Ground-state energy of soft matter in 8 dimensions with the dome-shaped repulsion max(0, 1 − (r/2)²)²

Identical classical particles lie in 8 dimensions at mean density 1, with the pair energy v(r) = max(0, 1 − (r/2)²)². They may coincide. Bound e₀, the infimum of the energy per particle e over all periodic configurations, with any cell and any number of particles in it.

Bounds are rounded outwards (lower ones down, upper ones up) after allowing for numerical error, which can move even a round value. Unless stated otherwise, gaps come from the printed bounds, and shares of the gap are rounded so that they add up.

Poisson summation gives, for any smooth and rapidly falling radial h,
e = [ĥ(0) − h(0)]/2 + ½ Σ n (v − h)(r) + ½ Σ m ĥ(k),
where n is the mean number of partners at distance r, m ≥ 0 is the Bragg intensity at |k| > 0 (1 for each reciprocal vector of a lattice), and transforms use exp(−2πik·x). The first term is Cohn and Kumar's bound if h ≤ v and ĥ ≥ 0. Numerically v̂(0) = 69.27, and v̂ dips to −0.36 at k = 0.88, so h = v isn't allowed. The E₈ crystal has its first Bragg shell at 1.414, and putting that at the dip would take (1.414/0.88)⁸ = 44 particles per site.

The best trial crystal from a wider scan, and four of its rivals, with each pair on a site costing v(0) = 1. Both v and e use the unrounded r, and e covers all shells, with the tail bounded.
crystal | per site | first three r (n) on other sites | v(r) | e, at most
E₈ | 15 | 1.984 (3600), 2.806 (32400), 3.436 (100800) | 0.000256, 0, 0 | 7.46110
E₈ | 16 | 2 (3840), 2.828 (34560), 3.464 (107520) | 0, 0, 0 | 7.501
E₈ | 17 | 2.015 (4080), 2.85 (36720), 3.49 (114240) | 0, 0, 0 | 8.001
E₈ | 14 | 1.967 (3360), 2.782 (30240), 3.407 (94080) | 0.00108, 0, 0 | 8.311
E₈ | 18 | 2.03 (4320), 2.87 (38880), 3.515 (120960) | 0, 0, 0 | 8.51
Thick alternating slabs of two crystals do better: E₈ with 16 per site (volume 0.97 per particle, e ≤ 7.61049) and E₈ with 15 per site (volume 1.03 per particle, e ≤ 7.13646). The lever rule gives them 1/2 and 1/2 of the particles, so e₀ ≤ 7.37348.

A certificate of degree 3. With x = 0.5πr² and y = πk²/0.5, the transform takes x, x², x³ times e⁻ˣ to 4 − y, 20 − 10y + y², 120 − 90y + 18y² − y³ times 0.5^(−4) e⁻ʸ. So
h = (0.996 + 0.132x + 0.0546x² − 0.0162x³) e⁻ˣ has
ĥ = 0.5^(−4) (0.672 + 0.78y − 0.237y² + 0.0162y³) e⁻ʸ.
Interval arithmetic proves h ≤ v and ĥ ≥ 0. It's nearly tight at r = 0 (v = 1.000, h = 0.9960), r = 1.99 (v = 9.950×10⁻⁵, h = 6.061×10⁻⁵) and k = 1.11 (ĥ = 0.00016). With ĥ(0) = 10.752 it gives e₀ ≥ 4.8.

Higher degrees, verified in the same way, with the best of five widths. Gaps are relative to the upper bound. The shells (uncertified) are the first with a weight over 0.001 in the relaxed optimum, the cheapest n, m ≥ 0 that obey Poisson's formula to that degree. No configuration need have them.
degree | x/πr² | r (n) | k (m) | lower bound | gap | seconds (for that width)
3 | 0.5 | 0 (9.79), 1.993 (4305) | 1.106 (424) | 4.99 | 32% | 0.02
7 | 0.5 | 0 (13.6), 1.992 (3819), 2.904 (5.21×10⁴) | 1.019 (262), 1.485 (3582) | 6.908 | 6.3% | 0.05
15 | 0.5 | 0 (14.4), 1.991 (3718), 2.823 (3.47×10⁴) | 1.005 (241), 1.425 (2253) | 7.3348 | 0.52% | 0.07
27 | 0.5 | 0 (14.5), 1.991 (3711), 2.817 (3.34×10⁴) | 1.004 (240), 1.42 (2163) | 7.36428 | 0.12% | 0.2
41 | 0.8 | 0 (14.5), 1.991 (3710), 2.816 (3.34×10⁴) | 1.004 (240), 1.42 (2160) | 7.36529 | 0.11% | 0.3
So 7.36529 ≤ e₀ ≤ 7.37348.

The gap, from unrounded values, shell by shell in the best trial state (within a slab, m is multiplied by its density):
crystal, per site | shell | n or m | share of gap
E₈, 16 | r = 0 | 15 | 0.2%
E₈, 16 | r = 1.992 | 3840 | 10.0%
E₈, 16 | k = 1.004 | 247 | 0.2%
E₈, 16 | k = 1.42 | 2227 | 0.1%
E₈, 15 | r = 0 | 14 | 0.2%
E₈, 15 | r = 1.991 | 3600 | 0.3%
E₈, 15 | k = 1.004 | 233 | under 0.1%
E₈, 15 | k = 1.42 | 2097 | under 0.1%
The density difference between the slabs, which is intensity near k = 0, supplies 86.6%. Farther shells supply 2.4%.

The last h also proves e₀ ≥ 7.86529ρ − 0.5 at every density ρ. If no two particles are closer than r₀, h ≤ v is only needed beyond it, and degree 41 gives e ≥ 7.37995 for r₀ = 0.05. So no configuration that keeps all particles 0.05 apart can reach e₀.